Counting the levels of PH¹⁵⁺ under −12.5 at R = 0.8

An electron in ℝ³ has H = −½Δ − 15/r_A − 1/r_B in atomic units, with A and B fixed 0.8 apart. How many states, not counting spin, lie below E = −12.5?

Intervals for energies are rounded outwards (lower ends down, upper ends up). The percentage comes from the printed numbers.

The united atom, of charge 16, has n < 16/5 there, or 1 + 4 + 9 = 14 states. The classical phase space holds 10.4. None of this is a proof.

With ξ = (r_A+r_B)/0.8, η = (r_B−r_A)/0.8 and axial angular momentum ±m, 2r_Ar_B(H + 12.5) splits into
X = −∂(ξ²−1)∂ + m²/(ξ²−1) + 4(ξ²−1) − 12.8ξ and Y = −∂(1−η²)∂ + m²/(1−η²) + 4(1−η²) − 11.2η.
Its positive prefactor keeps the number of negative directions, so each pair of eigenvalues with αᵢ + βⱼ < 0 is one level under −12.5, whose united-atom name has l = j+m and n = i+l+1. On Laguerre and Legendre series X and Y are diagonal plus squares. Dropping all squares gives αᵢ ≥ 4(2i+m+1) − m²/4 − 19.84 and βⱼ ≥ l(l+1) − 11.2. Keeping the squares among the first N and L coefficients raises these floors, and setting the other coefficients to zero gives ceilings. That brackets the number of levels at each m:
N | L | m=0 | m=1 | m=2 | m≥3 | states | time
0 | 0 | 0–14 | 0–9 | 0–5 | 0–1 | 0–44 | 1 ms
2 | 3 | 3–9 | 3–4 | 1 | 0 | 11–19 | 4 ms
3 | 5 | 6 | 3 | 1 | 0 | 14 | 4 ms

Here are the eigenvalues, each certified to a unit in its last place, and the last β with which each α has a negative sum. All of them grow with m, so the first empty m ends the list.
m = 0: α = −11.8, −5.2, 4.8, 17.2, …; β = −5.7, 4.1, 10.4, 15.3, …. −11.8 pairs up to 10.4 (1sσ to 3dσ); −5.2 pairs up to 4.1 (2sσ, 3pσ); 4.8 pairs up to −5.7 (3sσ).
m = 1: α = −9.85, −1.08, 10.26, …; β = 0.04, 8.62, 15.17, …. −9.85 pairs up to 8.62 (2pπ, 3dπ); −1.08 pairs up to 0.04 (3pπ).
m = 2: α = −7.5, 2.9, …; β = 6.4, 14.6, …. −7.5 pairs up to 6.4 (3dδ).
m = 3: α = −5.0, …; β = 13.7, …. No sum is negative.
That makes exactly 6 + 2×(3 + 1) = 14 states.

The last level in is 3sσ, in [−13.21, −13.20], and the first out is 4fσ, in [−8.36, −8.35]. Phase space was 26% too low.

At R = 1.6, X's last terms become 16(ξ²−1) − 25.6ξ, and Y's 16(1−η²) − 22.4η.
m = 0: α = −20.2, −6.2, 11.7, 32.6, …; β = −12.8, 5.0, 18.7, 25.1, …. −20.2 pairs up to 18.7 (1sσ to 3dσ); −6.2 pairs up to 5.0 (2sσ, 3pσ); 11.7 pairs up to −12.8 (3sσ).
m = 1: α = −14.3, 1.9, 21.4, …; β = −3.0, 13.1, 24.4, …. −14.3 pairs up to 13.1 (2pπ, 3dπ); 1.9 pairs up to −3.0 (3pπ).
m = 2: α = −8.3, 9.8, …; β = 7.1, 21.4, …. −8.3 pairs up to 7.1 (3dδ).
m = 3: α = −2.0, …; β = 17.5, …. No sum is negative.
That makes exactly 6 + 2×(3 + 1) = 14 states.

At R = 3.2, X's last terms become 64(ξ²−1) − 51.2ξ, and Y's 64(1−η²) − 44.8η.
m = 0: α = −37.6, −7.8, 26.0, 63.2, …; β = −27.1, 6.6, 36.3, 56.3, …. −37.6 pairs up to 36.3 (1sσ to 3dσ); −7.8 pairs up to 6.6 (2sσ, 3pσ); 26.0 pairs up to −27.1 (3sσ).
m = 1: α = −23.8, 8.1, 43.7, …; β = −9.3, 22.5, 49.8, …. −23.8 pairs up to 22.5 (2pπ, 3dπ); 8.1 pairs up to −9.3 (3pπ).
m = 2: α = −9.8, 24.0, …; β = 8.6, 38.5, …. −9.8 pairs up to 8.6 (3dδ).
m = 3: α = 4.2, …; β = 26.7, …. No sum is negative.
That makes exactly 6 + 2×(3 + 1) = 14 states.